Proving the ground-state spin of a C₈H₈ non-Kekulé diradical with one pentagon as a hopping varies

The molecule is C₈H₈, with the SMILES [CH2]C([CH2])=C1C=CC=C1. Its eight carbons, numbered in that order, have one π orbital each, and the eight bonds are 1–2–3, 4–5–6–7–8, 2–4 and 4–8. The Hamiltonian is H = −t Σ hᵢⱼ + U Σ nᵢ↑nᵢ↓, where hᵢⱼ = Σσ (c†ᵢσ cⱼσ + h.c.) hops along a bond. Here t = 1 and U = 2, so energies are in units of t.

Let H(λ) be this Hamiltonian with the hopping on 5–6 and 7–8 multiplied by λ. E(S) is the finite model's lowest energy with eight electrons and total spin S. Which spin is lowest at each point of 0.6 ≤ λ ≤ 1.2?

Lower bounds are rounded down, intervals where the spin is proved are rounded inwards, and those that contain a crossing outwards. Percentages come from the printed intervals.

Values on a grid prove nothing in between, but each E is a minimum of functions linear in λ, and so is concave. It therefore lies above the chord through any two lower bounds, between their points, and below the straight line ⟨H(λ)⟩ of any one trial state, whose slope is that state's hopping energy on the scaled bonds per unit λ. The lower bounds below come from verified Cholesky factorizations (the numbers of multiplets are 1764 for S = 0 and 2352 for S = 1; 19 s in all), and the lines from the lowest state at each point, rounded upwards.

λ | E(0) ≥ | line above E(0) | E(1) ≥ | line above E(1) | other spins ≥
0.6 | −5.5360 | −4.9449 − 0.9851λ | −5.5005 | −4.9053 − 0.9917λ | −4.3149
0.8 | −5.7605 | −4.7584 − 1.2525λ | −5.7262 | −4.7192 − 1.2586λ | −4.5828
0.9 | −5.8917 | −4.6581 − 1.3705λ | −5.8580 | −4.6191 − 1.3764λ | −4.7337
0.935 | −5.9404 | −4.6224 − 1.4095λ | −5.9378 | −3.2236 − 2.9028λ | −4.7886
0.95 | −5.9617 | −4.607 − 1.4258λ | −5.9815 | −3.2073 − 2.92λ | −4.8124
1.2 | −6.5471 | −2.962 − 2.9874λ | −6.7431 | −2.9516 − 3.1595λ | −5.2319

The lines above E(1) from λ = 0.95 and 1.2 meet at λ ≈ 1.06764, at a height of −6.3248. The nearest rival chord, under E(0), is at −6.2372 there and clears both ends too, so S = 1 on that whole interval. Between λ = 1.2 and 0.95, the chord under E(0) minus the line −2.9516 − 3.1595λ above E(1) goes from 0.1959 to −0.008575, which gives S = 1 from 1.2 down to 0.961. The points were chosen one at a time, each near the middle of a long stretch that was still open. Using every interval's chords and the lines from its two ends, they decide this much:

point added | proved | share of the range left open
0.6 and 1.2 | S = 0 on (0.6, 0.632); S = 1 on (1.068, 1.2) | 73%
0.8 | S = 0 on (0.6, 0.826); S = 1 on (1.036, 1.2) | 35%
0.9 | S = 0 on (0.6, 0.921); S = 1 on (1, 1.2) | 13%
0.95 | S = 0 on (0.6, 0.9308); S = 1 on (0.9372, 1.2) | 1.1%
0.935 | S = 0 on (0.6, 0.93665); S = 1 on (0.93681, 1.2) | 0.027%

The singlet and the triplet cross somewhere in 0.93665 ≤ λ ≤ 0.93681. At λ = 0.935 their lines' slopes are −1.4095 and −2.9028, so raising λ favours the triplet.